Bazley against Temple for masses 3/2, 1 and 200 and charges −3/4, −1 and 2

In the 3D continuum (ħ = 1), three particles with masses 3/2, 1 and 200 and charges −3/4, −1 and 2 have
H = p₁²/3 + p₂²/2 + p₃²/400 + 3/(4r₁₂) − 3/(2r₁₃) − 2/r₂₃.
E is the bottom of the spectrum at zero total momentum.

Final and intermediate bounds are rounded outwards (lower ones down, upper ones up), with the masses around a fixed centre rounded up. Gaps come from the printed bounds.

1. Bazley's projection. Since p₃² = (p₁ + p₂)² = p₁²/10 − p₂²/9 + (10/9)(0.9p₁ + p₂)², the kinetic energy is at least that of masses 1.50 and 1.01 around a fixed centre. Without 3/(4r₁₂) the ground state is exp(−9r₁₃/4 − 2.02r₂₃), at −27/16 − 2.02 = −3.7075, and the next level is 81/64 higher. That alone gives E ≥ −3.7075. The bare ground state has ⟨r₁₂⟩ = 3/(9/2) + 3/4.04 − (3·(9/4)² + 7·(9/4)·2.02 + 3·2.02²)/(2·4.27³) ≤ 1.029, so by Cauchy–Schwarz 3/(4r₁₂) is at least (3/4)/1.029 times its projector. That lifts this one state and leaves the next level where it is.
E ≥ −3.7075 + min((3/4)/1.029, 81/64) ≥ −2.9787. It also shows that H's second level is at least −2.4419.

2. Unscreened exponents. For ψ = exp(−2.23r₁₃ − 1.99r₂₃),
Hψ/ψ = −4392019/1200000 − 131/(60000r₁₃) − 0.00005/r₂₃ + 3/(4r₁₂) − 0.0221885·cos θ, with θ the angle at 3.
1/r₁₃ has mean and standard deviation 2.23, and 1/r₂₃ has 1.99; cos θ has mean 0 and variance 1/3. These are independent. Particle 2's cloud has the potential 1/r − (1.99 + 1/r)e^(−3.98r), and ⟨1/r₁₂²⟩ = ∫k dk/((1 + k²/19.8916)(1 + k²/15.8404))².
⟨1/r₁₂⟩ = 2.23·1.99·(2.23² + 3·2.23·1.99 + 1.99²)/4.22³ ≈ 1.313634
⟨1/r₁₂²⟩ = 2·4.4377²·8.933/1.0128² − 8·4.4377⁴·ln(2.23/1.99)/1.0128³ ≈ 2.946989, so Var(1/r₁₂) ≈ 1.2214
⟨1/(r₁₂r₁₃)⟩ = 2.23²·1.99·6.21/4.22² ≈ 3.450877, so their covariance is about 0.52147
⟨1/(r₁₂r₂₃)⟩ = 1.99²·2.23·6.45/4.22² ≈ 3.198496, so their covariance is about 0.58436
⟨cos θ/r₁₂⟩ = 4.4377²/4.22³ ≈ 0.26205
H's mean is −4392019/1200000 − (131/60000)·2.23 − 0.00005·1.99 + (3/4)·1.313634, between −2.6798 and −2.6797, so E ≤ −2.6797. Its variance, about ((131/60000)·2.23)² + (0.00005·1.99)² + 0.0221885²/3 + (9/16)·1.2214 − 0.003275·0.52147 − 0.000075·0.58436 − 0.03328275·0.26205, is at most 0.6768.
Temple's inequality, mean − variance/(second level − mean), gives E ≥ −2.6798 − 0.6768/(2.6797 − 2.4419) ≥ −5.5259.

3. Screened exponents. For ψ = exp(−1.9r₁₃ − 1.7r₂₃),
Hψ/ψ = −1279/480 − 1343/(6000r₁₃) − 0.2915/r₂₃ + 3/(4r₁₂) − 0.01615·cos θ.
1/r₁₃ has mean and standard deviation 1.9, and 1/r₂₃ has 1.7.
⟨1/r₁₂⟩ = 1.9·1.7·(1.9² + 3·1.9·1.7 + 1.7²)/3.6³ ≈ 1.120835
⟨1/r₁₂²⟩ = 2·3.23²·6.5/0.72² − 8·3.23⁴·ln(1.9/1.7)/0.72³ ≈ 2.145362, so Var(1/r₁₂) ≈ 0.88909
⟨1/(r₁₂r₁₃)⟩ = 1.9²·1.7·5.3/3.6² ≈ 2.509730, so their covariance is about 0.38014
⟨1/(r₁₂r₂₃)⟩ = 1.7²·1.9·5.5/3.6² ≈ 2.330285, so their covariance is about 0.42487
⟨cos θ/r₁₂⟩ = 3.23²/3.6³ ≈ 0.22361
H's mean is −1279/480 − (1343/6000)·1.9 − 0.2915·1.7 + (3/4)·1.120835, between −2.7448 and −2.7447, so E ≤ −2.7447. Its variance, about ((1343/6000)·1.9)² + (0.2915·1.7)² + 0.01615²/3 + (9/16)·0.88909 − 0.33575·0.38014 − 0.43725·0.42487 − 0.024225·0.22361, is at most 0.6079.
Temple's inequality gives E ≥ −2.7448 − 0.6079/(2.7447 − 2.4419) ≥ −4.7524.

4. Retuned exponents, aimed at Temple's bound. For ψ = exp(−2.03r₁₃ − 1.8r₂₃),
Hψ/ψ = −36144427/12000000 − 8191/(60000r₁₃) − 0.191/r₂₃ + 3/(4r₁₂) − 0.01827·cos θ.
1/r₁₃ has mean and standard deviation 2.03, and 1/r₂₃ has 1.8.
⟨1/r₁₂⟩ = 2.03·1.8·(2.03² + 3·2.03·1.8 + 1.8²)/3.83³ ≈ 1.19170
⟨1/r₁₂²⟩ = 2·3.654²·7.3609/0.8809² − 8·3.654⁴·ln(2.03/1.8)/0.8809³ ≈ 2.42546, so Var(1/r₁₂) ≈ 1.0053
⟨1/(r₁₂r₁₃)⟩ = 2.03²·1.8·5.63/3.83² ≈ 2.84692, so their covariance is about 0.42777
⟨1/(r₁₂r₂₃)⟩ = 1.8²·2.03·5.86/3.83² ≈ 2.62749, so their covariance is about 0.48243
⟨cos θ/r₁₂⟩ = 3.654²/3.83³ ≈ 0.23765
H's mean is −36144427/12000000 − (8191/60000)·2.03 − 0.191·1.8 + (3/4)·1.19170, between −2.7392 and −2.7391, so E ≤ −2.7391. Its variance, about ((8191/60000)·2.03)² + (0.191·1.8)² + 0.01827²/3 + (9/16)·1.0053 − 0.204775·0.42777 − 0.2865·0.48243 − 0.027405·0.23765, is at most 0.5283.
Temple's inequality gives E ≥ −2.7392 − 0.5283/(2.7391 − 2.4419) ≥ −4.5168.

Result: −2.9787 ≤ E ≤ −2.7447. Relative to the trial state's total binding, 2.7447, the gaps are 35.1% (no repulsion), 8.5% (Bazley), 101% (Temple, unscreened exponents), 73.1% (Temple, screened exponents) and 64.6% (Temple, retuned exponents). A large basis gives −2.7827 (uncertified), 0.196 above the lower bound and 0.038 below the upper. By Eckart's inequality, the ground state's weight in exp(−1.9r₁₃ − 1.7r₂₃) is at least (2.7447 − 2.4419)/(2.9787 − 2.4419) ≥ 0.56.

Second case. Three particles with masses 3/2, 1 and 200 and charges −1, −1 and 3 have
H = p₁²/3 + p₂²/2 + p₃²/400 + 1/r₁₂ − 3/r₁₃ − 3/r₂₃.

1. Bazley's projection. Since p₃² = (p₁ + p₂)² = p₁²/2 − p₂² + 2((1/2)p₁ + p₂)², the kinetic energy is at least that of masses 1.50 and 1.01 around a fixed centre. Without 1/r₁₂ the ground state is exp(−9r₁₃/2 − 3.03r₂₃), at −27/4 − 4.545 = −11.295, and the next level is 3.40875 higher. That alone gives E ≥ −11.295. The bare ground state has ⟨r₁₂⟩ = 3/9 + 3/6.06 − (3·(9/2)² + 7·(9/2)·3.03 + 3·3.03²)/(2·7.53³) ≤ 0.6133, so by Cauchy–Schwarz 1/r₁₂ is at least 1/0.6133 times its projector.
E ≥ −11.295 + min(1/0.6133, 3.40875) ≥ −9.665. It also shows that H's second level is at least −7.887.

2. Unscreened exponents. For ψ = exp(−4.47r₁₃ − 2.99r₂₃),
Hψ/ψ = −11.2026525 + 0.00235/r₁₃ + 0.00495/r₂₃ + 1/r₁₂ − 0.0668265·cos θ, with θ the angle at 3.
1/r₁₃ has mean and standard deviation 4.47, and 1/r₂₃ has 2.99; cos θ has mean 0 and variance 1/3. These are independent. Particle 2's cloud has the potential 1/r − (2.99 + 1/r)e^(−5.98r), and ⟨1/r₁₂²⟩ = ∫k dk/((1 + k²/79.9236)(1 + k²/35.7604))².
⟨1/r₁₂⟩ = 4.47·2.99·(4.47² + 3·4.47·2.99 + 2.99²)/7.46³ ≈ 2.221865
⟨1/r₁₂²⟩ = 2·13.3653²·28.921/11.0408² − 8·13.3653⁴·ln(4.47/2.99)/11.0408³ ≈ 8.491739, so Var(1/r₁₂) ≈ 3.5551
⟨1/(r₁₂r₁₃)⟩ = 4.47²·2.99·10.45/7.46² ≈ 11.21824, so their covariance is about 1.2865
⟨1/(r₁₂r₂₃)⟩ = 2.99²·4.47·11.93/7.46² ≈ 8.566683, so their covariance is about 1.9233
⟨cos θ/r₁₂⟩ = 13.3653²/7.46³ ≈ 0.43027
H's mean is −11.2026525 + 0.00235·4.47 + 0.00495·2.99 + 2.221865, between −8.956 and −8.955, so E ≤ −8.955. Its variance, about (0.00235·4.47)² + (0.00495·2.99)² + 0.0668265²/3 + 3.5551 + 0.0047·1.2865 + 0.0099·1.9233 − 0.133653·0.43027, is at most 3.525.
Temple's inequality, mean − variance/(second level − mean), gives E ≥ −8.956 − 3.525/(8.955 − 7.887) ≥ −12.257.

3. Screened exponents. For ψ = exp(−4.3r₁₃ − 2.4r₂₃),
Hψ/ψ = −43699/4800 − 671/(6000r₁₃) − 0.588/r₂₃ + 1/r₁₂ − 0.0516·cos θ.
1/r₁₃ has mean and standard deviation 4.3, and 1/r₂₃ has 2.4.
⟨1/r₁₂⟩ = 4.3·2.4·(4.3² + 3·4.3·2.4 + 2.4²)/6.7³ ≈ 1.894406
⟨1/r₁₂²⟩ = 2·10.32²·24.25/12.73² − 8·10.32⁴·ln(4.3/2.4)/12.73³ ≈ 6.223760, so Var(1/r₁₂) ≈ 2.6350
⟨1/(r₁₂r₁₃)⟩ = 4.3²·2.4·9.1/6.7² ≈ 8.995803, so their covariance is about 0.84986
⟨1/(r₁₂r₂₃)⟩ = 2.4²·4.3·11/6.7² ≈ 6.069236, so their covariance is about 1.5227
⟨cos θ/r₁₂⟩ = 10.32²/6.7³ ≈ 0.35411
H's mean is −43699/4800 − (671/6000)·4.3 − 0.588·2.4 + 1.894406, between −9.102 and −9.101, so E ≤ −9.101. Its variance, about ((671/6000)·4.3)² + (0.588·2.4)² + 0.0516²/3 + 2.6350 − (671/3000)·0.84986 − 1.176·1.5227 − 0.1032·0.35411, is at most 2.842.
Temple's inequality gives E ≥ −9.102 − 2.842/(9.101 − 7.887) ≥ −11.444.

4. Retuned exponents, aimed at Temple's bound. For ψ = exp(−4.37r₁₃ − 2.6r₂₃),
Hψ/ψ = −117723307/12000000 − 3889/(60000r₁₃) − 0.387/r₂₃ + 1/r₁₂ − 0.05681·cos θ.
1/r₁₃ has mean and standard deviation 4.37, and 1/r₂₃ has 2.6.
⟨1/r₁₂⟩ = 4.37·2.6·(4.37² + 3·4.37·2.6 + 2.6²)/6.97³ ≈ 2.011380
⟨1/r₁₂²⟩ = 2·11.362²·25.8569/12.3369² − 8·11.362⁴·ln(4.37/2.6)/12.3369³ ≈ 6.993933, so Var(1/r₁₂) ≈ 2.9483
⟨1/(r₁₂r₁₃)⟩ = 4.37²·2.6·9.57/6.97² ≈ 9.780985, so their covariance is about 0.99125
⟨1/(r₁₂r₂₃)⟩ = 2.6²·4.37·11.34/6.97² ≈ 6.895657, so their covariance is about 1.6661
⟨cos θ/r₁₂⟩ = 11.362²/6.97³ ≈ 0.38125
H's mean is −117723307/12000000 − (3889/60000)·4.37 − 0.387·2.6 + 2.011380, between −9.089 and −9.088, so E ≤ −9.088. Its variance, about ((3889/60000)·4.37)² + (0.387·2.6)² + 0.05681²/3 + 2.9483 − (3889/30000)·0.99125 − 0.774·1.6661 − 0.11362·0.38125, is at most 2.581.
Temple's inequality gives E ≥ −9.089 − 2.581/(9.088 − 7.887) ≥ −11.239.

Result: −9.665 ≤ E ≤ −9.101. Relative to the trial state's total binding, 9.101, the gaps are 24.1% (no repulsion), 6.2% (Bazley), 34.7% (Temple, unscreened exponents), 25.7% (Temple, screened exponents) and 23.5% (Temple, retuned exponents). A large basis gives −9.158 (uncertified). By Eckart's inequality, the ground state's weight in exp(−4.3r₁₃ − 2.4r₂₃) is at least (9.101 − 7.887)/(9.665 − 7.887) ≥ 0.68.